Matching powers in a factorization for a well with exponential walls

(a) A particle on the line has H = −d²/dx² + V with V = (1/4)e^(−2x) + (3/2)e^(−x) − (17/4)e^x + e^(2x) (ħ²/2m = 1). E₀ is its lowest energy. Choose the factorization so as to cancel as much of V as possible. Does it give E₀ exactly?
(b) As in (a), with V = (9/4)e^(−2x) + (9/2)e^(−x) − (17/4)e^x + e^(2x).
(c) As in (a), with V = 4e^(−2x) + 6e^(−x) − (17/4)e^x + e^(2x).

Bounds are rounded outwards (lower ones down, upper ones up). Gaps and percentages come from the rounded numbers as printed.

(a) Put y = e^(−x) > 0, so that y′ = −y and V = y²/4 + 3y/2 − 17/(4y) + 1/y².

For real W(x), integrating ‖ψ′ + Wψ‖² by parts gives H = A†A + U, with A = d/dx + W and U = V + W′ − W². As A†A ≥ 0, E₀ ≥ inf U, and a number lies under U if the difference can be written with no negative term. Take W = ay + b + k/y, and cancel the coefficients in U of
  y²: 1/4 − a² = 0, take a = −1/2
  y: −2ab − a + 3/2 = b + 2 = 0, so b = −2
  1/y²: 1 − k² = 0, take k = 1

With W = −y/2 − 2 + 1/y,
  W′ = y/2 + 1/y and W² = y²/4 + 2y + 3 − 4/y + 1/y²
  U = 3/(4y) − 3
  y(U + 3) = 3/4 ≥ 0
so E₀ ≥ −3, though not with equality, as U isn't constant.

It pays to cancel less. For W = 1/y − 2,
  W′ = 1/y and W² = 4 − 4/y + 1/y²
  U = y²/4 + 3y/2 − 4 + 3/(4y)
  y(U + 11/6) = y³/4 + 3y²/2 − 13y/6 + 3/4 = (y − 1/2)²(y/4 + 3/4) + (y − 3/4)² + y/48 ≥ 0
so E₀ ≥ −11/6 > −1.84.

Upper bound. The mean energy of any trial state is at least E₀. Take ψ = φ = y³ e^(−5y), so that ψ′/φ = 5y − 3. Averaging over the normalized φ², ⟨yⁿ⁺¹⟩/⟨yⁿ⟩ = (n + 6)/10, so ⟨1/y²⟩ = 5, ⟨1/y⟩ = 2, ⟨y⟩ = 3/5 and ⟨y²⟩ = 21/50. Then
  kinetic = ⟨25y² − 30y + 9⟩ = 21/2 − 18 + 9 = 3/2
  potential = ⟨y²/4 + 3y/2 − 17/(4y) + 1/y²⟩ = 21/200 + 9/10 − 17/2 + 5 = −499/200
and E₀ ≤ 3/2 − 499/200 = −199/200 < −0.99.

So −1.84 ≤ E₀ ≤ −0.99, a gap of 36% of the zero-point energy (2.38). Numerically (uncertified) E₀ ≈ −1.402. On the same scale the lower bounds −3.00 and −1.84 miss it by 67% and 18%, and the upper by 17%.

(b) Put y = e^(−x) > 0, so that y′ = −y and V = 9y²/4 + 9y/2 − 17/(4y) + 1/y².

Take W = ay + b + k/y, and cancel the coefficients in U of
  y²: 9/4 − a² = 0, take a = −3/2
  y: −2ab − a + 9/2 = 3b + 6 = 0, so b = −2
  1/y²: 1 − k² = 0, take k = 1

With W = −3y/2 − 2 + 1/y,
  W′ = 3y/2 + 1/y and W² = 9y²/4 + 6y + 1 − 4/y + 1/y²
  U = 3/(4y) − 1
  y(U + 1) = 3/4 ≥ 0
so E₀ ≥ −1, though not with equality, as U isn't constant.

It pays to cancel less. For W = 1/y − 5/2,
  W′ = 1/y and W² = 25/4 − 5/y + 1/y²
  U = 9y²/4 + 9y/2 − 25/4 + 7/(4y)
  yU = 9y³/4 + 9y²/2 − 25y/4 + 7/4 = (y − 1/2)²(9y/4 + 215/32) + (1/32)(y − 3/2)² ≥ 0
so E₀ ≥ 0.

Upper bound. Take ψ = φ = y⁴ e^(−8y), so that ψ′/φ = 8y − 4. Averaging over the normalized φ², ⟨yⁿ⁺¹⟩/⟨yⁿ⟩ = (n + 8)/16, so ⟨1/y²⟩ = 128/21, ⟨1/y⟩ = 16/7, ⟨y⟩ = 1/2 and ⟨y²⟩ = 9/32. Then
  kinetic = ⟨64y² − 64y + 16⟩ = 18 − 32 + 16 = 2
  potential = ⟨9y²/4 + 9y/2 − 17/(4y) + 1/y²⟩ = 81/128 + 9/4 − 68/7 + 128/21 = −1979/2688
and E₀ ≤ 2 − 1979/2688 = 3397/2688 < 1.27.

So 0.00 ≤ E₀ ≤ 1.27, a gap of 40% of the zero-point energy (3.14). Numerically (uncertified) E₀ ≈ 0.909. On the same scale the lower bounds −1.00 and 0.00 miss it by 61% and 29%, and the upper by 11%.

(c) Put y = e^(−x) > 0, so that y′ = −y and V = 4y² + 6y − 17/(4y) + 1/y².

Take W = ay + b + k/y, and cancel the coefficients in U of
  y²: 4 − a² = 0, take a = −2
  y: −2ab − a + 6 = 4b + 8 = 0, so b = −2
  1/y²: 1 − k² = 0, take k = 1

With W = −2y − 2 + 1/y,
  W′ = 2y + 1/y and W² = 4y² + 8y − 4/y + 1/y²
  U = 3/(4y)
  yU = 3/4 ≥ 0
so E₀ ≥ 0, though not with equality, as U isn't constant.

It pays to cancel less. For W = 1/y − 5/2,
  W′ = 1/y and W² = 25/4 − 5/y + 1/y²
  U = 4y² + 6y − 25/4 + 7/(4y)
  y(U − 9/8) = 4y³ + 6y² − 59y/8 + 7/4 = (y − 5/12)²(4y + 161/24) + (21/8)(y − 17/36)² ≥ 0
so E₀ ≥ 9/8 > 1.12.

Upper bound. Take ψ = φ = y⁴ e^(−9y), so that ψ′/φ = 9y − 4. Averaging over the normalized φ², ⟨yⁿ⁺¹⟩/⟨yⁿ⟩ = (n + 8)/18, so ⟨1/y²⟩ = 54/7, ⟨1/y⟩ = 18/7, ⟨y⟩ = 4/9 and ⟨y²⟩ = 2/9. Then
  kinetic = ⟨81y² − 72y + 16⟩ = 18 − 32 + 16 = 2
  potential = ⟨4y² + 6y − 17/(4y) + 1/y²⟩ = 8/9 + 8/3 − 153/14 + 54/7 = 43/126
and E₀ ≤ 2 + 43/126 = 295/126 < 2.35.

So 1.12 ≤ E₀ ≤ 2.35, a gap of 36% of the zero-point energy (3.45). Numerically (uncertified) E₀ ≈ 2.033. On the same scale the lower bounds 0.00 and 1.12 miss it by 59% and 26%, and the upper by 9.2%.